A band-filling lower bound for the Kondo lattice model on the trellis lattice at n = 1

Spin-½ electrons move on an infinite two-dimensional lattice with sites A and B in each cell. Each site i also has a localized spin ½, labelled i′. Each cell's bonds, with the far end's cell offset in brackets, are of three types:
  α (legs): A–A(1,0), B–B(1,0), with t = 1
  β (rungs): A–B, with t = 1.5
  γ (between ladders): B–A(0,1), B–A(1,1), with t = 0.5
Each site has five bonds.

  H = −Σ_bonds t T_ij + Σ_sites J_K S_i·S_i′,

with T_ij = Σ_σ (c†_iσ c_jσ + h.c.), n_i = n_i↑ + n_i↓ and S_i the spin at i. Here J_K = 6. There is n = 1 electron per site, and e is the ground-state energy per site. How well does Pauli's principle for composite fermions bound e?

Bounds are rounded outwards (lower ones down, upper ones up). Gaps and percentages come from the printed numbers.

All sites are equivalent, so a ground state averaged over lattice symmetries and spin rotations has ⟨n_iσ⟩ = 1/2. Let F_i = (S_i′·σ)c_i, with σ the Pauli matrices, and y = S_i·S_i′. Summed over spin, c†F = 2y and F†F = (3/4)n_i − 2y. The mean anticommutators are 1 for c and 3/4 − 2⟨y⟩ for F, with no cross term, and ⟨y⟩ ≥ −3/4 makes the latter at most 9/4. For any μ and λ, H − (μ − 3λ/4)N is a quadratic form in (c, F), and each level ε of the hopping matrix gives it the block [[ε − μ, 1.5 + λ/2], [1.5 + λ/2, λ]]. Since 0 ≤ A†A ≤ {A, A†} for any sum A of these operators, the matching block of occupations lies between 0 and diag(1, 9/4). Its least energy f is the sum of the negative eigenvalues of that diagonal matrix times the form's block. They solve E² − τE + D = 0, with τ the product's trace and D its determinant. With both spins,
  e ≥ μ − 0.75λ + 2 avg f(ε),
where avg is the mean over the levels.

At wave vector k the levels solve ε² + (4 cos k₁)ε − 0.75 − 0.5 cos k₁ − 1.5 cos k₂ + 2 cos 2k₁ − 1.5 cos(k₁ + k₂) = 0. Let w sum the products of t over the walks of j steps from A to each site. By j:
    1: 1.5 on B; 1 on A(−1,0), A(1,0); 0.5 on B(−1,−1), B(0,−1). Σw² = 4.75.
    2: 4.75 on A; 3 on B(−1,0), B(1,0); 1 on B(−2,−1), A(−2,0), B(−1,−1), B(0,−1), B(1,−1), A(2,0); 0.75 on A(−1,−1), A(0,−1), A(0,1), A(1,1); 0.25 on A(−1,0), A(1,0). Σw² = 48.9375.
    3: 13.875 on B; 11.25 on A(−1,0), A(1,0); 5.625 on B(−1,−1), B(0,−1); 4.5 on B(−2,0), B(2,0); 2.25 on 8 sites; 1.625 on B(−2,−1), B(1,−1); 1.5 on 3 sites including the start; 1.125 on B(0,1), B(1,1); 1 on A(−3,0), A(3,0); 0.75 on 5 sites; 0.375 on B(−2,−2), B(0,−2). Σw² ≈ 609.58.
    4: 48.9375 on A; 37.5 on B(−1,0), B(1,0); 20.5625 on A(−2,0), A(2,0); 17 on B(−1,−1), B(0,−1); 16.5 on B(−2,−1), B(1,−1); 13.5 on 4 sites; 7 on A(−1,0), A(1,0); 6 on 3 sites; 4.875 on 4 sites; 4.5 on 8 sites; 3 on 5 sites; 2.5 on B(−3,−1), B(2,−1); 2 on B(−4,−1), B(3,−1); 1.5 on 4 sites; 1.125 on A(−1,−2), A(1,2); 1 on A(−4,0), A(4,0); 0.5625 on 4 sites. Σw² ≈ 8447.9.
The moment M_j = avg ε^j is (−1)^j w at the start, and M_2j = Σw². These and longer walks give M_1 = 0, M_2 = 4.75, M_3 = −1.5, M_4 = 48.9375, M_5 = −40, M_6 ≈ 609.58, M_7 = −863.625 and M_8 ≈ 8447.9. Numbers marked ≈ are rounded from exact fractions, which the later steps use.

A site's |t| add up to 4.5, so x = ε/4.5 lies in [−1, 1], and any polynomial p(x) ≤ f there gives a bound. It suffices that p ≤ 0, p ≤ τ and p² − τp + D ≥ 0, which exact root isolation confirms. The mean of x^j is M_j/4.5^j, shown rounded where it is long.
  μ = −1.3, λ = 0.6: τ = ε + 2.65, D = 1.35ε − 5.535, p = −0.891x² + 2.27x − 1.38, and −1.75 + 2(−1.38 − 0.891 × 19/81) gives e ≥ −4.9280.
  μ = −1.2, λ = 0.6: τ = ε + 2.55, D = 1.35ε − 5.67, p = 0.078x⁴ − 0.047x³ − 0.92x² + 2.316x − 1.428, and −1.65 + 2(−1.428 − 0.92 × 19/81 − 0.047 × (−4/243) + 0.078 × 29/243) gives e ≥ −4.9175.
  μ = −1.4, λ = 0.7: τ = ε + 2.975, D = 1.575ε − 5.495625, p = −0.285x⁶ − 0.223x⁵ + 0.275x⁴ + 0.091x³ − 0.93x² + 2.31x − 1.29, and −1.925 + 2(−1.29 − 0.93 × 19/81 + 0.091 × (−4/243) + 0.275 × 29/243 − 0.223 × (−0.021677) − 0.285 × 0.073410) gives e ≥ −4.9109.
For the last, with each entry rounded from its exact value:
ε | τ | D | roots | f | p
−4.5 | −1.525 | −12.583 | −4.391, 2.866 | −4.391 | −4.408
−3.375 | −0.400 | −10.811 | −3.494, 3.094 | −3.494 | −3.495
−2.25 | 0.725 | −9.039 | −2.666, 3.391 | −2.666 | −2.669
−1.125 | 1.850 | −7.268 | −1.925, 3.775 | −1.925 | −1.926
0 | 2.975 | −5.496 | −1.289, 4.264 | −1.289 | −1.290
1.125 | 4.100 | −3.724 | −0.765, 4.865 | −0.765 | −0.768
2.25 | 5.225 | −1.952 | −0.350, 5.575 | −0.350 | −0.350
3.375 | 6.350 | −0.180 | −0.028, 6.378 | −0.028 | −0.059
4.5 | 7.475 | 1.592 | 0.219, 7.256 | 0 | −0.052

Upper bounds come from trial states. Uncorrelated sites, filled at random so as to minimize just the on-site terms, have energy −4.5. A Fermi sea among frozen local spins (hardly any net spin) gives e ≤ −2.4475. Separate strips holding 3/5 of the bonds, in matrix-product states of bond dimension 50, give e ≤ −4.7381. A gap is the distance from a lower bound to −4.7381, relative to the energy −4.5 + 4.7381 = 0.2381 gained over the uncorrelated sites.

Higher degrees use longer walks:
highest degree allowed | μ | λ | lower bound | gap | seconds
2 | −1.3 | 0.6 | −4.9280 | 80% | 0.1
4 | −1.2 | 0.6 | −4.9175 | 75% | 0.1
6 | −1.4 | 0.7 | −4.9109 | 73% | 0.1
8 | −1.43 | 0.68 | −4.9043 | 70% | 0.1
12 | −1.45 | 0.69 | −4.9014 | 69% | 0.3
16 | −1.45 | 0.69 | −4.9005 | 68% | 0.4
24 | −1.44 | 0.69 | −4.9001 | 68% | 0.7

Bounding the two parts of H separately gives −1.7763 for the free band (at degree 24) and −4.5 for the on-site term, or −6.2763 together, a gap of 646%. The table's last row closes 89% of that. With λ = 0, which leaves out the identity for F†F, degree 24 gives −4.9754 in place of −4.9001.

Anderson's bound instead spreads one cell of H − μN over equivalent terms of an operator h on the sites A00 B00 B10 A11, numbered from 1, and takes its lowest level over all particle numbers. Sites are named by position, so B10 is site B of cell (1,0). The best weights, at μ = 0, round to
  h = −2 T_23 − 1.5 T_12 − 0.96 T_24 − 0.04 T_34 + 0.04 S_1·S_1′ + 11.67 S_2·S_2′ + 0.29 S_3·S_3′ + 0.03 n_1 + 0.03 n_2 − 0.06 n_3.
With 0, 1, 2, … electrons the lowest levels are about 0.00, −9.48, −9.851, −9.868, −9.864, −9.857, −9.78, −9.53, 0.00. The proved minimum gives e ≥ −9.8680/2 = −4.9340. A separate certificate, not shown, has less rounded coefficients, and its own minimum over all particle numbers gives −4.9317.
Below, n varies, and new upper bounds are from mean-field states or uncorrelated sites.
n | separate parts | degree 24 | cluster | upper bound
1/4 | −2.0443 | −1.7523 | −1.9580 | −1.1250
1/2 | −3.7333 | −3.0570 | −3.3260 | −2.2500
3/4 | −5.1116 | −4.1212 | −4.3240 | −3.3750
1 | −6.2763 | −4.9001 | −4.9317 | −4.7381
The cluster never beats the degree-24 bound here.

Result: −4.9001 ≤ e ≤ −4.7381, a gap of 68%. The lower bound comes from band filling at degree 24, by a separate certificate that is not shown.